Ground-state bootstrap of a soft mode with three components

On the whole of ℝ³, with ħ = 1, H = ½(p_x² + p_y² + p_z²) + V and
  V = 2(x² + y² + z²) + 0.5(x² + y² + z²)² + 2(xy + yz + xz) + 3xyz.
Bound the ground energy E₀ on both sides.

Bounds, including derived ones, are rounded outwards (lower ones down, upper ones up). Widths and growth factors come from the printed numbers, and keep two significant digits.

Expanded, V = 0.5x⁴ + x²y² + x²z² + 0.5y⁴ + y²z² + 0.5z⁴ + 3xyz + 2x² + 2xy + 2xz + 2y² + 2yz + 2z². The ground state is invariant under (y, z) → (z, y) and (x, y) → (y, x). The partial derivatives of V are
  V_x = 2x³ + 2xy² + 2xz² + 3yz + 4x + 2y + 2z
  V_y = 2x²y + 2y³ + 2yz² + 3xz + 2x + 4y + 2z
  V_z = 2x²z + 2y²z + 2z³ + 3xy + 2x + 2y + 4z
Stationarity, ⟨[H, O]⟩ = 0, gives
  O = xp_x: ⟨p_x²⟩ = 2⟨x⁴⟩ + 2⟨x²y²⟩ + 2⟨x²z²⟩ + 3⟨xyz⟩ + 4⟨x²⟩ + 2⟨xy⟩ + 2⟨xz⟩
  O = p_x: 2⟨x³⟩ + 2⟨xy²⟩ + 2⟨xz²⟩ + 3⟨yz⟩ + 4⟨x⟩ + 2⟨y⟩ + 2⟨z⟩ = 0
So E₀ = ⟨ε⟩, with ε = 1.5x⁴ + 3x²y² + 3x²z² + 1.5y⁴ + 3y²z² + 1.5z⁴ + 7.5xyz + 4x² + 4xy + 4xz + 4y² + 4yz + 4z².

Every state has ⟨O†O⟩ ≥ 0, and the ground state also has ⟨O†[H, O]⟩ ≥ 0, as O cannot lower its energy. For O = ∂_x + W, with a polynomial W, these are ⟨P⟩ ≥ 0 and ⟨N⟩ ≥ 0, where
  P = xV_x + W² − W_x, N = ½V_xx − 2WV_x + 0.5|∇W|², and likewise in the other variables.

From below:
  O = ∂_x + 0.01 + 2.2x + 0.41y + 0.41z + 0.03x² − 0.06y² + 0.45yz − 0.06z²: P₁ = 2.0009x⁴ + 1.9964x²y² + 0.027x²yz + 1.9964x²z² + 0.0036y⁴ − 0.054y³z + 0.2097y²z² − 0.054yz³ + 0.0036z⁴ + 0.132x³ + 0.0246x²y + 0.0246x²z − 0.264xy² + 4.98xyz − 0.264xz² − 0.0492y³ + 0.3198y²z + 0.3198yz² − 0.0492z³ + 8.8406x² + 3.804xy + 3.804xz + 0.1669y² + 0.3452yz + 0.1669z² − 0.016x + 0.0082y + 0.0082z − 2.1999
  O = ∂_y + 0.01 + 0.41x + 2.2y + 0.41z − 0.06x² + 0.45xz + 0.03y² − 0.06z²: P₂ = 0.0036x⁴ − 0.054x³z + 1.9964x²y² + 0.2097x²z² + 0.027xy²z − 0.054xz³ + 2.0009y⁴ + 1.9964y²z² + 0.0036z⁴ − 0.0492x³ − 0.264x²y + 0.3198x²z + 0.0246xy² + 4.98xyz + 0.3198xz² + 0.132y³ + 0.0246y²z − 0.264yz² − 0.0492z³ + 0.1669x² + 3.804xy + 0.3452xz + 8.8406y² + 3.804yz + 0.1669z² + 0.0082x − 0.016y + 0.0082z − 2.1999
  O = ∂_z + 0.01 + 0.41x + 0.41y + 2.2z − 0.06x² + 0.45xy − 0.06y² + 0.03z²: P₃ = 0.0036x⁴ − 0.054x³y + 0.2097x²y² + 1.9964x²z² − 0.054xy³ + 0.027xyz² + 0.0036y⁴ + 1.9964y²z² + 2.0009z⁴ − 0.0492x³ + 0.3198x²y − 0.264x²z + 0.3198xy² + 4.98xyz + 0.0246xz² − 0.0492y³ − 0.264y²z + 0.0246yz² + 0.132z³ + 0.1669x² + 0.3452xy + 3.804xz + 0.1669y² + 3.804yz + 8.8406z² + 0.0082x + 0.0082y − 0.016z − 2.1999
  ε − 0.5P₁ − 0.5P₂ − 0.5P₃ = 0.49595x⁴ + 0.027x³y + 0.027x³z + 0.89875x²y² − 0.0135x²yz + 0.89875x²z² + 0.027xy³ − 0.0135xy²z − 0.0135xyz² + 0.027xz³ + 0.49595y⁴ + 0.027y³z + 0.89875y²z² + 0.027yz³ + 0.49595z⁴ − 0.0168x³ − 0.0402x²y − 0.0402x²z − 0.0402xy² + 0.03xyz − 0.0402xz² − 0.0168y³ − 0.0402y²z − 0.0402yz² − 0.0168z³ − 0.5872x² + 0.0234xy + 0.0234xz − 0.5872y² + 0.0234yz − 0.5872z² − 0.0002x − 0.0002y − 0.0002z + 3.29985
This is 3.09 plus a sum of squares, whose exact Gram matrix has size 10.
Hence E₀ ≥ 3.09.

From above:
  O = ∂_x + 2.8x − 0.1xy − 0.1xz + 0.1y² + 0.1z²: N₄ = 0.4x⁴y + 0.4x⁴z − 0.4x³y² − 0.4x³z² + 0.4x²y³ + 0.4x²y²z + 0.4x²yz² + 0.4x²z³ − 0.4xy⁴ − 0.8xy²z² − 0.4xz⁴ − 11.2x⁴ − 11.2x²y² − 11.2x²z² + 0.6xy²z + 0.6xyz² − 0.6y³z − 0.6yz³ + 0.8x²y + 0.8x²z − 0.4xy² − 16xyz − 0.4xz² − 0.4y³ − 0.4y²z − 0.4yz² − 0.4z³ − 19.39x² − 11.22xy − 11.22xz + 1.025y² + 0.01yz + 1.025z² − 0.28y − 0.28z + 5.92
  O = ∂_y + 2.8y + 0.1x² − 0.1xy − 0.1yz + 0.1z²: N₅ = −0.4x⁴y + 0.4x³y² − 0.4x²y³ + 0.4x²y²z − 0.8x²yz² + 0.4xy⁴ + 0.4xy²z² + 0.4y⁴z − 0.4y³z² + 0.4y²z³ − 0.4yz⁴ − 0.6x³z − 11.2x²y² + 0.6x²yz + 0.6xyz² − 0.6xz³ − 11.2y⁴ − 11.2y²z² − 0.4x³ − 0.4x²y − 0.4x²z + 0.8xy² − 16xyz − 0.4xz² + 0.8y²z − 0.4yz² − 0.4z³ + 1.025x² − 11.22xy + 0.01xz − 19.39y² − 11.22yz + 1.025z² − 0.28x − 0.28z + 5.92
  O = ∂_z + 2.8z + 0.1x² − 0.1xz + 0.1y² − 0.1yz: N₆ = −0.4x⁴z + 0.4x³z² − 0.8x²y²z + 0.4x²yz² − 0.4x²z³ + 0.4xy²z² + 0.4xz⁴ − 0.4y⁴z + 0.4y³z² − 0.4y²z³ + 0.4yz⁴ − 0.6x³y + 0.6x²yz − 11.2x²z² − 0.6xy³ + 0.6xy²z − 11.2y²z² − 11.2z⁴ − 0.4x³ − 0.4x²y − 0.4x²z − 0.4xy² − 16xyz + 0.8xz² − 0.4y³ − 0.4y²z + 0.8yz² + 1.025x² + 0.01xy − 11.22xz + 1.025y² − 11.22yz − 19.39z² − 0.28x − 0.28y + 5.92
  −ε − 0.18N₄ − 0.18N₅ − 0.18N₆ − 0.02V_x − 0.02V_y − 0.02V_z = 0.516x⁴ + 0.108x³y + 0.108x³z + 1.032x²y² − 0.216x²yz + 1.032x²z² + 0.108xy³ − 0.216xy²z − 0.216xyz² + 0.108xz³ + 0.516y⁴ + 0.108y³z + 1.032y²z² + 0.108yz³ + 0.516z⁴ + 0.104x³ − 0.04x²y − 0.04x²z − 0.04xy² + 1.14xyz − 0.04xz² + 0.104y³ − 0.04y²z − 0.04yz² + 0.104z³ − 0.8788x² − 0.0226xy − 0.0226xz − 0.8788y² − 0.0226yz − 0.8788z² − 0.0592x − 0.0592y − 0.0592z − 3.1968
This is −3.9 plus a sum of squares, whose exact Gram matrix has size 10.
Hence E₀ ≤ 3.9.

Give weight 1 to x, y and z and weight 2 to each momentum. Both conditions, for all O up to a total weight, and stationarity, for products of two such O, form a semidefinite program in the moments. Its least and greatest ⟨H⟩ bound E₀, and its duals are checked exactly. The width between the bounds is relative to the zero-point energy, E₀ − min V ≈ 3.27.

constraints | free moments | lower | upper | width | seconds
⟨V⟩ with position moments only | 10 | −0.0001 | none | — | 0.03
weight 2, without ⟨O†[H, O]⟩ ≥ 0 | 9 | 3.11 | none | — | 0.04
weight 2 (13 operators) | 12 | 3.11 | 3.67 | 0.17 | 0.07
weight 3 (32 operators) | 31 | 3.2667 | 3.280 | 0.0041 | 0.2
weight 4 (71 operators) | 58 | 3.2682550 | 3.268296 | 1.3×10⁻⁵ | 2
weight 5 (140 operators) | 114 | 3.26825798 | 3.26825801 | 9.2×10⁻⁹ | 20

Trial states give E₀ ≤ 3.372 (Hartree product) and E₀ ≤ 3.26825799 (24 oscillator states a variable). The bootstrap's upper bound passes the first at weight 3.

With constraints left out at weight 3, each bound's distance from the opposite end of the best interval, [3.26825798, 3.26825799], grows by the factor in brackets:

restriction | lower | upper
momenta appear in no product | 3.2615 (×4.3) | 3.56 (×25)
no O above weight 2 mixes variables | 3.253 (×9.8) | 3.37 (×8.7)
no O above weight 2 mixes three variables | 3.2667 (×1.0) | 3.280 (×1.0)
⟨O†O⟩ only without momenta | 1.87 (×900) | 3.47 (×17)
⟨O†[H, O]⟩ ≥ 0 only to weight 2, stationarity kept | 3.11 (×100) | 3.67 (×34)

The same constraints bound other means. The further columns are uncertified.

mean of | certified at weight 3 | a loose optimum at weight 2, without ⟨O†[H, O]⟩ ≥ 0 | Hartree product state
x | [0.00805, 0.00869] | 0.011 | 0 within 10⁻⁴
x² | [0.2175, 0.2203] | 0.24 | 0.20
xy | [−0.0305, −0.0291] | −0.038 | 0 within 10⁻⁴
x⁴ | [0.1385, 0.1430] | 0.063 | 0.12
p_x² | [1.2021, 1.2085] | 1.12 | 1.23

The covariance of x and y is in [−0.0306, −0.0291], so they are anticorrelated. O = y − z + 0.18xy − 0.18xz − 0.04y² + 0.04z² − 0.04x²y + 0.04x²z + 0.02xy² − 0.02xz² has zero mean, ⟨O[H, O]⟩ ≤ 0.9997 and ⟨O²⟩ ≥ 0.4966, so E₁ − E₀ ≤ 2.014 (diagonalization gives 1.987). The variance of x is at least 0.217, so the dipole sum rule makes its polarizability at least 4 × 0.217² ≥ 0.188.